Density-matrix bounds for the cyclopropyl radical (C₃H₅) as its C1–C2 and C1–C3 bonds stretch, (7e, 7o)

The model geometry is Cs, with these bond lengths in Å: C1–C2, C1–C3 1.47; C2–C3 1.53; C1–H1 1.08; C2–H2, C3–H5 1.09; C2–H3, C3–H4 1.09. Angles: H2–C2–C3 117°, H3–C2–C3 119°, H1–C1–C2 132°. Dihedrals: C1–C2–C3–H4 108°, H2–C2–C3–C1 109°, H1–C1–C2–C3 about −123°. From there C1–C2 and C1–C3 are set to r = 1.4, 1.47, 1.6, 1.8, 1.9, 2.1 and 2.3 Å, with the other exactly given coordinates fixed. At each point H is the Coulomb Hamiltonian of 7 electrons in the 7 natural orbitals of a ²A′ CASSCF/cc-pVDZ solution, with 8 inner orbitals (5 a′, 3 a″) kept full. This finite model is defined by its integrals in double precision, and its lower bounds say nothing about the continuum.

Orbitals at 1.47 Å (Cs labels; main atomic weights):
1 (a′): σ(C–C); C2/C3 2p 48%, C1 2p 23%
2 (a″): σ(C1–C2, C1–C3); C1 2p 54%, C2/C3 2p 39%
3 (a′): σ(C2–C3); C2/C3 2p 88%
4 (a′): on C1; C1 2p 82%, C1 2s 9%
5 (a″): σ*(C–C); C2/C3 2p 68%, C1 2p 31%
6 (a″): σ*(C2–C3); C2/C3 2p 46%, C2/C3 2s 38%
7 (a′): σ*(C1–C2, C1–C3); C1 2s 30%, C2/C3 2p 29%, C1 2p 24%

E(r) is H's lowest doublet eigenvalue, in millihartree (mEh) from −116.420 hartree. The correlation energy will mean its depth below Φ, the high-spin determinant of these orbitals with most weight in that state. How do the lower bounds hold up along this path, and what do they prove about its shape?

Energy bounds are rounded outwards (lower ones down, upper ones up). The gaps and percentages that follow come from the printed numbers.

⟨H⟩ is linear in the one- and two-electron density matrices (the moments), so its minimum under conditions that every state obeys is a lower bound, here certified in interval arithmetic. The minimizing moments are called the optimum. With annihilators a, occupations n = a†a and their total N, ⟨B†B⟩ ≥ 0 for any linear combination B of monomials aa (D), a†a† (Q) or a†a (G). For aaa (T1) or a†aa (T2), the three-electron terms cancel in ⟨B†B + BB†⟩ ≥ 0. With S_z = S = 1/2, the sum rules are ⟨X(N↑ − 4)⟩ = ⟨X(N↓ − 3)⟩ = ⟨XS₊⟩ = 0 for X = 1 or a†a.

Full CI gives the trial state Ψ (²A′), which is numerically exact, so the gaps below are the lower bounds' own slack.
r | natural occupations | weight of Φ | correlation energy | E ≤
1.4 Å | 1.99 1.98 1.97 1.00 0.03 0.02 0.01 | 0.97 | 59.0 | −52.357
1.47 Å | 1.98 1.97 1.97 1.00 0.03 0.02 0.02 | 0.96 | 63.7 | −63.916
1.6 Å | 1.98 1.97 1.96 1.00 0.05 0.03 0.02 | 0.95 | 73.2 | −57.903
1.8 Å | 1.98 1.95 1.92 1.00 0.08 0.05 0.02 | 0.92 | 90.3 | −16.460
1.9 Å | 1.98 1.94 1.90 1.00 0.10 0.07 0.02 | 0.90 | 100 | 8.803
2.1 Å | 1.98 1.90 1.83 1.00 0.16 0.11 0.02 | 0.84 | 122 | 57.749
2.3 Å | 1.98 1.84 1.72 1.01 0.24 0.19 0.02 | 0.76 | 148 | 98.753

Lower bounds, with each gap as a share of the correlation energy:
r | DQ | DQG | DQG+T1 | DQG+T1+T2
1.4 Å | −231.3 (303%) | −58.16 (9.8%) | −53.751 (2.4%) | −52.486 (0.22%)
1.47 Å | −275 (331%) | −70.06 (9.6%) | −65.453 (2.4%) | −64.079 (0.26%)
1.6 Å | −365 (420%) | −64.82 (9.4%) | −59.831 (2.6%) | −58.151 (0.34%)
1.8 Å | −528 (566%) | −24.99 (9.4%) | −19.36 (3.2%) | −16.912 (0.50%)
1.9 Å | −604 (613%) | −0.76 (9.6%) | 5.26 (3.5%) | 8.206 (0.60%)
2.1 Å | −731 (647%) | 45.62 (9.9%) | 52.72 (4.1%) | 56.781 (0.79%)
2.3 Å | −828 (626%) | 82.77 (11%) | 92.44 (4.3%) | 97.296 (0.98%)
mean seconds | 0.4 | 0.7 | 1.4 | 10

Next is the DQG optimum, uncertified. An eigenvalue is the least value of a condition's mean square over B with coefficients of norm 1 (– if above −10⁻⁵). At 2.3 Å another doublet is so close that the optimum may resemble a mixture of states.
r | DQG gap | largest difference from Ψ's occupations | T1 eigenvalue | T2 eigenvalue | gap closed by T1
1.4 Å | 5.803 | 0.0047 | −0.0030 | −0.0047 | 76%
1.47 Å | 6.144 | 0.0055 | −0.0033 | −0.0055 | 75%
1.6 Å | 6.917 | 0.0073 | −0.0041 | −0.0072 | 72%
1.8 Å | 8.53 | 0.012 | −0.0073 | −0.011 | 66%
1.9 Å | 9.563 | 0.016 | −0.0089 | −0.013 | 63%
2.1 Å | 12.129 | 0.028 | −0.013 | −0.021 | 59%
2.3 Å | 15.983 | 0.089 | −0.028 | −0.043 | 61%

At 1.47 Å, Ψ has the leading weights |2221000⟩ 0.962, |2201200⟩ 0.0046, |2111101⟩ 0.0038 (digits are occupations of that point's natural orbitals, in order). The DQG optimum violates T2, for example on orbitals 1 [σ(C–C)], 2 [σ(C1–C2, C1–C3)], 3 [σ(C2–C3)], 5 [σ*(C–C)], 6 [σ*(C2–C3)] and 7 [σ*(C1–C2, C1–C3)]. Take B₁ = a†₁↓a₇↑a₂↑, B₂ = a†₁↓a₆↑a₃↑ and B₃ = a†₁↓a₅↑a₁↑ (braces are anticommutators).
rounded mean of | Ψ | DQG
{B₁†, B₁} = (1−n₁↓)n₂↑n₇↑ + n₁↓(1−n₂↑)(1−n₇↑) = n₁↓ − n₁↓n₂↑ − n₁↓n₇↑ + n₂↑n₇↑ | 0.0108 | 0.0139
{B₂†, B₂} = (1−n₁↓)n₃↑n₆↑ + n₁↓(1−n₃↑)(1−n₆↑) | 0.0104 | 0.0128
{B₃†, B₃} = n₁↑(1−n₁↓)n₅↑ + (1−n₁↑)n₁↓(1−n₅↑) | 0.0061 | 0.0019
{B₁†, B₂} = [(1−n₁↓) + n₁↓]a†₂↑a†₇↑a₆↑a₃↑ = a†₂↑a†₇↑a₆↑a₃↑ | 0.0019 | 0.0019
{B₁†, B₃} = [(1−n₁↓) + n₁↓]a†₂↑a†₇↑a₅↑a₁↑ = a†₂↑a†₇↑a₅↑a₁↑ | −0.0049 | −0.0055
{B₂†, B₃} = [(1−n₁↓) + n₁↓]a†₃↑a†₆↑a₅↑a₁↑ = a†₃↑a†₆↑a₅↑a₁↑ | 0.0046 | 0.0047
For B = B₁ − B₂ + 2B₃, the last column gives ⟨B†B + BB†⟩ = 0.0139 + 0.0128 + 4×0.0019 − 2×0.0019 − 4×0.0055 − 4×0.0047 = −0.0103, against 0.0038 in Ψ. Alone, this 3×3 block gives E ≥ −69.94, closing 2.0% of the gap.

That optimum also violates T1, for example on orbitals 1 [σ(C–C)], 6 [σ*(C2–C3)] and 7 [σ*(C1–C2, C1–C3)]. For B = a₇↓a₆↓a₁↓, {B†, B} = n₁↓n₆↓n₇↓ + (1−n₁↓)(1−n₆↓)(1−n₇↓) = 1 − n₁↓ − n₆↓ − n₇↓ + n₁↓n₆↓ + n₁↓n₇↓ + n₆↓n₇↓ has the mean 0.001 in Ψ, but −0.002 in that optimum. Alone, this inequality gives E ≥ −69.98, closing 1.3% of the gap.

At 2.3 Å, where the DQG gap is largest in mEh, Ψ has the leading weights |2221000⟩ 0.763, |2111110⟩ 0.058, |2201200⟩ 0.049. The DQG optimum violates T1, for example on orbitals 2 [σ(C1–C2, C1–C3)] and 3, 5 [mixed]. For B = a₅↑a₃↓a₂↓, {B†, B} = n₂↓n₃↓n₅↑ + (1−n₂↓)(1−n₃↓)(1−n₅↑) = 1 − n₂↓ − n₃↓ − n₅↑ + n₂↓n₃↓ + n₂↓n₅↑ + n₃↓n₅↑ has the mean 0.008 in Ψ, but −0.014 in that optimum. Alone, this inequality gives E ≥ 82.90, closing 0.8% of the gap.

That optimum also violates T2, for example on orbitals 2 [σ(C1–C2, C1–C3)] and 3 [mixed]. For B = a†₂↓a₃↑a₂↑, {B†, B} = n₂↑(1−n₂↓)n₃↑ + (1−n₂↑)n₂↓(1−n₃↑) = n₂↓ − n₂↑n₂↓ + n₂↑n₃↑ − n₂↓n₃↑ has the mean 0.009 in Ψ, but −0.010 in that optimum. Alone, this inequality gives E ≥ 82.85, closing 0.5% of the gap.

One point's lower bound and another's upper bound enclose E(2.3 Å) − E(1.47 Å), which the trial energies put at 162.669.
conditions | at least | at most | width over that
DQG | 82.77 − (−63.916) = 146.686 | 98.753 − (−70.06) = 168.813 | 14%
DQG+T1 | 92.44 − (−63.916) = 156.356 | 98.753 − (−65.453) = 164.206 | 4.8%
DQG+T1+T2 | 97.296 − (−63.916) = 161.212 | 98.753 − (−64.079) = 162.832 | 1.0%
DQG+T1 proves that 1.47 Å is the lowest of these points in this orbital space, whereas DQG cannot rule out 1.6 Å.